Casimir inequalities for the spin-(½, 1, 1) Heisenberg triangular tube

Each cell n ∈ ℤ has spins aₙ, bₙ and cₙ of lengths ½, 1 and 1 (ħ = 1), and

H = Σₙ [aₙ·aₙ₊₁ + bₙ·bₙ₊₁ + cₙ·cₙ₊₁ + aₙ·bₙ + bₙ·cₙ + aₙ·cₙ].

Bound the ground-state energy per cell, e, in exact rationals by adding angular momenta.

Bounds and percentage ranges are rounded outwards (lower ends down, upper ends up), but a fraction's decimal after ≈ is rounded to the nearest. The gap and percentages come from the printed bounds.

Averaged over n, let x = ⟨aₙ·aₙ₊₁⟩, y = ⟨bₙ·bₙ₊₁ + cₙ·cₙ₊₁⟩/2, z = ⟨aₙ·bₙ + aₙ·cₙ⟩/2 and u = ⟨bₙ·cₙ⟩, so that e = x + 2y + 2z + u. A block here is two groups of spins, with one coupling inside each and one between them. The pairs in a group of total length A add up to [A(A + 1) − Σs(s + 1)]/2, and groups of lengths A ≥ B have a scalar product in [−B(A + 1), AB]. A block's lowest level, averaged over its images under the lattice's symmetries, is a linear inequality on the means, and a linear program combines these.

Single bonds give x ≥ −3/4, y ≥ −2, z ≥ −1 and u ≥ −2, so e ≥ −3/4 − 4 − 2 − 2 = −35/4 = −8.75.

Blocks of three spins:
- a₂·(a₁ + a₃) ≥ −½×(1 + 1), so x ≥ −1/2 (the last optimum had −3/4).
- b₂·(b₁ + b₃) ≥ −1×(2 + 1), so y ≥ −3/2 (was −2).
- (a₁ + b₁ + c₁)² ≥ 3/4 (spin ½ or more) puts its three pairs' sum at or above (3/4 − 3/4 − 2×2)/2, so 2z + u ≥ −2 (was −4).
Then e = x + 2y + (2z + u) ≥ −1/2 − 3 − 2 = −11/2 = −5.5. An optimal point is x = −1/2, y = −3/2, z = −1/2, u = −1. Such blocks of four, five or six gain nothing in x, y, z and u alone.

Bring in the uncoupled p = ⟨aₙ·bₙ₊₁ + aₙ·cₙ₊₁ + bₙ·aₙ₊₁ + cₙ·aₙ₊₁⟩/4, which must cancel in the end:
- With a₂ + b₂ of length ½ or 3/2, 3 (a₂ + b₂)·(b₁ + c₂ + b₃) + 8 a₂·b₂ is at least −6 − 8 = −14 or −18 + 4 = −14, so 6y + 11z + 3u + 6p ≥ −14.
- b₂·(b₁ + c₂ + b₃) ≥ −1×(3 + 1), so 2y + u ≥ −4.
- With b₁ + c₁ of length 0, 1 or 2, −2 a₂·(b₁ + c₁) + b₁·c₁ is at least 0 − 2 = −2, −1 − 1 = −2 or −2 + 1 = −1, so u − 4p ≥ −2.
Then e = x + (6/11)y + (2/11)(6y + 11z + 3u + 6p) + (2/11)(2y + u) + (3/11)(u − 4p) ≥ −1/2 − 9/11 − 28/11 − 8/11 − 6/11 = −113/22 ≈ −5.1364. An optimal point is x = −1/2, y = −3/2, z = −7/22, u = −1, p = 1/4.

Bring in the uncoupled q = ⟨bₙ·cₙ₊₁ + cₙ·bₙ₊₁⟩/2 and r = ⟨bₙ·bₙ₊₂ + cₙ·cₙ₊₂⟩/2, which must cancel in the end:
- With b₁ + c₁ + a₂ of length ½, 3/2 or 5/2, 5 a₁·(b₁ + c₁ + a₂) + b₁·c₁ + b₁·a₂ + c₁·a₂ is at least −15/4 − 2 = −23/4, −25/4 − 1/2 = −27/4 or −35/4 + 2 = −27/4, so 5x + 10z + u + 2p ≥ −27/4.
- With b₁ + a₂ + c₂ + b₃ of length ½, 3/2, 5/2 or 7/2, 7 b₂·(b₁ + a₂ + c₂ + b₃) + 2 (b₁·a₂ + b₁·c₂ + b₁·b₃ + a₂·c₂ + a₂·b₃ + c₂·b₃) is at least −7 − 6 = −13, −35/2 − 3 = −41/2, −49/2 + 2 = −45/2 or −63/2 + 9 = −45/2, so 14y + 9z + 7u + 4p + 4q + 2r ≥ −45/2.
- With b₁ + a₂ + b₃ of length ½, 3/2 or 5/2, 5 b₂·(b₁ + a₂ + b₃) + 2 (b₁·a₂ + b₁·b₃ + a₂·b₃) is at least −5 − 4 = −9, −25/2 − 1 = −27/2 or −35/2 + 4 = −27/2, so 10y + 5z + 4p + 2r ≥ −27/2.
- With a₂ + b₂ of length ½ or 3/2, −3 c₁·(a₂ + b₂) + 2 a₂·b₂ is at least −3/2 − 2 = −7/2 or −9/2 + 1 = −7/2, so 2z − 3p − 3q ≥ −7/2.
- With b₁ + c₁ of length 0, 1 or 2, −4 a₂·(b₁ + c₁) + b₁·c₁ is at least 0 − 2 = −2, −2 − 1 = −3 or −4 + 1 = −3, so u − 8p ≥ −3.
- b₁·b₃ ≤ 1×1, so r ≤ 1.
Then e = (40/49)x + (9/245)(5x + 10z + u + 2p) + (93/686)(14y + 9z + 7u + 4p + 4q + 2r) + (1/98)(10y + 5z + 4p + 2r) + (62/343)(2z − 3p − 3q) + (1/70)(u − 8p) − (100/343)r ≥ −20/49 − 243/980 − 4185/1372 − 27/196 − 31/49 − 3/70 − 100/343 = −943/196 ≈ −4.8112. An optimal point is x = −1/2, y = −571/392, z = −85/196, u = −26/49, p = 121/392, q = 223/392, r = 1.

All two-group blocks of up to six among seven consecutive spins (ordered a₁, b₁, c₁, a₂, …), with 10 unknowns, give e ≥ −181/38 ≈ −4.7632 from 8 inequalities, a separate certificate that is not printed. The uncoupled p, q and r were picked with hindsight, by trying subsets of the means in this program's certificate.

From above, take products of blocks in which two groups at full length are coupled to their least total spin. The projection theorem gives the moments, and a bond between blocks has their product. Periods of 1, 2 and 3 cells were searched.
- Single spins, repeated every two cells: point a₁, c₁, b₂ up and b₁, a₂, c₂ down. Then x = −1/4, y = −1, z = (−2×1/2 + 2×1/2)/4 = 0 and u = −1, so e ≤ −13/4 = −3.25.
- Pairs, repeated every two cells: couple a₁ with a₂ to a singlet, so that ⟨a₁·a₂⟩ = −3/4; point b₁, c₂ up and c₁, b₂ down. Then x = (−3/4 + 0)/2 = −3/8, y = −1, z = 0 and u = −1, so e ≤ −27/8 = −3.375.
- Up to four spins: nothing lower was found.

Numerically, weighted clusters of 9 spins certify e ≥ −4.602 (0.2 s for the best cluster tried), and a matrix-product state of bond dimension 32 certifies e ≤ −4.330 (1 s). The gap between the rational bounds −181/38 (from all two-group blocks) and −27/8 is 1.39, about 32% of |e| ≈ 4.330. By the numerical bounds, the rational lower bound's own error is 11 to 32% of that gap.

The matrix-product state has x = −0.4036, y = −1.2257, z = −0.1647, u = −1.1458, p = 0.1050, q = 0.8191 and r = 0.7656 (uncertified). Its excess over −943/196, which includes its own error, is the sum of each inequality's slack times its multiplier:

inequality | slack | multiplier | product
x ≥ −1/2 | 0.0964 | 40/49 | 0.0787
5x + 10z + u + 2p ≥ −27/4 | 2.1492 | 9/245 | 0.0790
14y + 9z + 7u + 4p + 4q + 2r ≥ −45/2 | 1.0649 | 93/686 | 0.1444
10y + 5z + 4p + 2r ≥ −27/2 | 2.3707 | 1/98 | 0.0242
2z − 3p − 3q ≥ −7/2 | 0.3983 | 62/343 | 0.0720
u − 8p ≥ −3 | 1.0142 | 1/70 | 0.0145
r ≤ 1 | 0.2344 | 100/343 | 0.0683

These products, from the rounded means, add up to 0.4811.

With coupling J on the u bonds, e = x + 2y + 2z + Ju. Keep to coupled pairs. Other blocks then matter too:
- With b₁ + c₁ of length 0, 1 or 2, 4 a₁·(b₁ + c₁) + b₁·c₁ is at least 0 − 2 = −2, −4 − 1 = −5 or −6 + 1 = −5, so 8z + u ≥ −5.
- a₂·(a₁ + b₂ + c₂ + a₃) ≥ −½×(3 + 1), so x + z ≥ −1.
- a₂·(a₁ + b₂ + a₃) ≥ −½×(2 + 1), so 2x + z ≥ −3/2.
- b₂·(b₁ + a₂ + b₃) ≥ −1×(5/2 + 1), so 2y + z ≥ −7/2.

J | optimal x, y, z, u | e ≥
0 to 2 | −1/2, −3/2, −1/2, −1 | −9/2 − J
2 to 4 | −1/2, −1, 0, −2 | −5/2 − 2J